Moment hierarchy for a compass–Heisenberg-type model on an eight-coordinated hexagonal net, J = −0.2

Spins 1/2 with Pauli matrices σ = (X, Y, Z) sit on an infinite eight-coordinated hexagonal net. Its 3D cell has three sites (A1 to A3), and A2(0,1,2) is A2 shifted by (0,1,2) cells. Each cell's twelve bonds are equivalent, with K = 1: x-bonds A1–A2, A1–A2(0,1,2), A1–A3(−1,0,1), A1–A3(0,1,−1), A2–A3, A2–A3(−1,0,−2); y-bonds A1–A2(0,1,0), A1–A2(0,0,2), A1–A3(−1,0,−1), A1–A3(0,1,1), A2–A3(−1,0,0), A2–A3(0,0,−2).
H = Σ K σᵞᵢσᵞⱼ + J Σ σᵢ·σⱼ counts each bond once, with J = −0.2. Here γ is the bond's own axis. Bound the ground-state energy per site, e.

Bounds and proved ranges are rounded outwards (lower ends down, upper ends up). Gaps and percentages come from the printed numbers.

Let k be the mean of ⟨σᵞσᵞ⟩ over the bonds and c that of ⟨σ·σ⟩ over the bonds. Then e = 4k − 0.8 c. A symmetry that permutes the bonds' axes permutes X, Y and Z with them, by a rotation that includes time reversal if the permutation is odd. One bond is diagonal in Bell states, with levels −0.4, −1.2, 0.8, 0.8. Term by term, e ≥ −4 × 1.2 = −4.8000.

Any state bounds e from above. These repeat a unit along the given cell vectors, perhaps with commuting or disjoint gates on top, so that interval arithmetic can evaluate them on the infinite lattice.
optimized unit | repeated by | e ≤
18 unentangled spins | (1,1,−2) (1,0,2) (0,1,2) | −1.7333
18 spins with 72 commuting gates exp(−iθSᶻSᶻ), one a bond, in local axes | (1,1,−2) (1,0,2) (0,1,2) | −1.8738
one 16-site and one 2-site cluster | (1,1,−2) (1,0,2) (0,1,2) | −1.7901
one 16-site and one 2-site cluster joined by four 4-site and one 2-site gate | (1,1,−2) (1,0,2) (0,1,2) | −1.8251

The matrix ⟨P†Q⟩ over any list of operators is positive semidefinite in every state. A ground state averaged over symmetries keeps its energy, so entries can be equated under translations and 24 point operations, and many vanish or coincide by spin symmetries and time reversal. Optimizing over the remaining entries, or moments, is a semidefinite program, whose dual certificate is verified in interval arithmetic. The list is centred on A1, with 1 included, and reach is the sum of an operator's sites' distances from the centre, in bonds. For example, with A1, A2, A2(0,1,0), A3(−1,0,1) as sites 0 to 3, the matrix's real part includes
P \ Q | X₀ | X₁ | X₂ | iZ₀Y₂ | iZ₀Y₃
X₀ | 1 | k | ⟨X₀X₂⟩ | k | ⟨X₀X₂⟩
X₁ | k | 1 | ⟨X₁X₂⟩ | 0 | 0
X₂ | ⟨X₀X₂⟩ | ⟨X₁X₂⟩ | 1 | −⟨Z₀Z₂⟩ | 0
iZ₀Y₂ | k | 0 | −⟨Z₀Z₂⟩ | 1 | ⟨Y₂Y₃⟩
iZ₀Y₃ | ⟨X₀X₂⟩ | 0 | 0 | ⟨Y₂Y₃⟩ | 1

rung | operators added (how many) | moments | e ≥ | relative gap to −1.8738 | uncertified k, c | seconds
1 | X, Y, Z to reach 1 (27); H's own bond strings to reach 1 (24) | 19 | −2.4316 | 30% | −0.57, 0.18 | <0.1
2 | X, Y, Z to reach 2 (141); H's own bond strings to reach 3 (192) | 1217 | −2.3808 | 27% | −0.59, 0.05 | 2
3 | other Pauli strings on bonds to reach 1 (48) | 1217 | −2.1565 | 15% | −0.55, −0.07 | 2
4 | X, Y, Z to reach 3 (441); other Pauli strings on bonds to reach 3 (384) | 2900 | −2.0737 | 11% | −0.53, −0.07 | 15

Starting from rung 3's −2.1565, each group of operators is either dropped or extended by one shell, and the extensions' gains were used to choose rung 4:
operators | e ≥ if dropped | next reach (how many) | moments | e ≥ if extended
X, Y, Z | −2.4316 | 3 (441) | 1442 | −2.1021
H's own bond strings | −2.1565 | not run | – | –
other Pauli strings on bonds | −2.3808 | 3 (384) | 2675 | −2.1076
Dropping X, Y, Z costs most, 0.2751 or 97% of that rung's gap. Of the extensions that were run, that of X, Y, Z gains most, 0.0544 or 19% of that rung's gap.

Rung 4 raises the −4.8000 found by hand to −2.0737, with a separate certificate that isn't printed. So −2.0737 ≤ e ≤ −1.8738, which is 0.1405 to 0.3404 below the unentangled state's −1.7333. Minimizing and maximizing a mean under rung 3 and e ≤ −1.8738 bounds it too.
symmetry-averaged mean | rung 4, uncertified | best trial state | proved range
k | −0.533 | −0.521 | −0.584 to −0.386
c | −0.071 | −0.264 | −0.573 to 0.408

At other values of J, rung 3 and a state with commuting gates, its repeating unit and angles chosen afresh for each row, give these bounds, beside the rung's uncertified means:
J | e ≥ | e ≤ | relative gap | k | c
−0.8 | −3.4234 | −3.3731 | 1.5% | −0.12 | 0.93
−0.6 | −2.7120 | −2.6256 | 3.3% | −0.18 | 0.83
−0.4 | −2.2081 | −1.9189 | 15% | −0.44 | 0.28
0 | −2.3321 | −2.1221 | 9.9% | −0.58 | −0.58
0.2 | −3.1735 | −2.9935 | 6.0% | −0.56 | −1.17
0.6 | −5.0775 | −4.7776 | 6.3% | −0.55 | −1.20